Dicke model of 20 qubits

N = 20 qubits with Pauli matrices X, Y, Z couple to an untruncated mode through q = a + a† and y = ΣXᵢ/√N. In units of a's quantum,
H = a†a + 0.75ΣZᵢ + qy.
Enclose the ground energy E over all spin sectors, and ⟨q²⟩.

Bounds are rounded outwards (lower ones down, upper ones up), and product states' energies are rounded up. Gaps come from the printed numbers.

With |A|² = A†A, a†a = |a − a†|²/4 + q²/4 − 1/2, so the commuting coordinates x = (q, y) have the potential xᵀKx/4, with K = [1, 2; 2, 0]. The qubits' splitting is Δ = 1.5. If their total spin were an oscillator (Holstein–Primakoff), the squared frequencies would be the eigenvalues of diag(1, 1.5)(K + diag(0, 1.5)), so z² − 3.25z − 3.75 = 0 and z ≈ −0.903, 4.15. A negative root means that ⟨X⟩ = 0 is unstable at large N, so there is no estimate. A product state with ⟨X⟩ = 0.927, and each mode in its best Gaussian state, gives E ≤ −22.8124. Ritz's method on 1701 permutation-symmetric states about ⟨X⟩ = 0 gives E ≤ −22.8426, a gain of C ≈ 0.0302.

From below, subtract |A|²/4 for one operator A on each mode and each qubit, as if the ground state were a Gaussian in x.
For a: A = (a − a†) + 0.857q + 1.706y. Its commutator leaves (0.857 − 1)/2 = −0.0715.
For a qubit: A = −icY + 2.001(X − y/√20) + (0.515q + 1.043y)/√20. Its own X has the weight 2.001 + (1.043 − 2.001)/20 = 1.9531, so c = 1.5/1.9531 ≈ 0.76801 makes the commutator supply 0.75Z. In the sum over the group, Σ(X − y/√N)² = N − y² and its cross terms cancel, so the group costs 20(c² + 2.001²)/4 ≤ 22.9693.
Let W's rows be the linear forms in x that end each A. What is left of K is
K + diag(0, 2.001²) − WᵀW = [0.000326, 0.000813; 0.000813, 0.005716].
That is positive semidefinite, with the nonzero pivots 3.3e-4, 0.0037, so E ≥ −0.0715 − 22.9693 = −23.0408.

With more digits, and with parts of W left out:
restriction | lower bound | gap/C | time
no x in the mode's A (adiabatic) | −23.313 | 16 | 9 ms
W diagonal | −23.612 | 25 | 8 ms
no q in the qubits' A | −23.115 | 9.0 | 9 ms
no y in the mode's A | −23.309 | 15 | 9 ms
no restriction | −23.0245 | 6.0 | 9 ms

Re-optimized squares give H + 0.05q² ≥ −20.2397 and H − 0.01q² ≥ −23.7485. Subtracting E ≤ −22.8426 and dividing shows 52.058 ≤ ⟨q²⟩ ≤ 90.59 in the ground state, where a's vacuum has 1.

With one thing changed, and C taken afresh in each row:
change | product state's ⟨X⟩ | its energy | oscillator estimate | E | gap/C
mode–qubit couplings × 0.25 | 0 | −15.000000 | −15.026418 | [−15.026381, −15.026359] | 8.3e-4
× 0.5 | 0 | −15.0000 | −15.1340 | [−15.1323, −15.1311] | 0.0092
× 0.75 | 0.745 | −16.249 | unstable | [−16.541, −16.346] | 2.0
× 1.5 | 0.986 | −46.2499 | unstable | [−46.3650, −46.2563] | 17
× 2 | 0.996 | −80.7015 | unstable | [−80.7726, −80.7052] | 18
each N × 4 | 0.927 | −91.249 | unstable | [−91.459, −91.279] | 6.0
each N × 20 | 0.927 | −456.249 | unstable | [−456.458, −456.279] | 6.0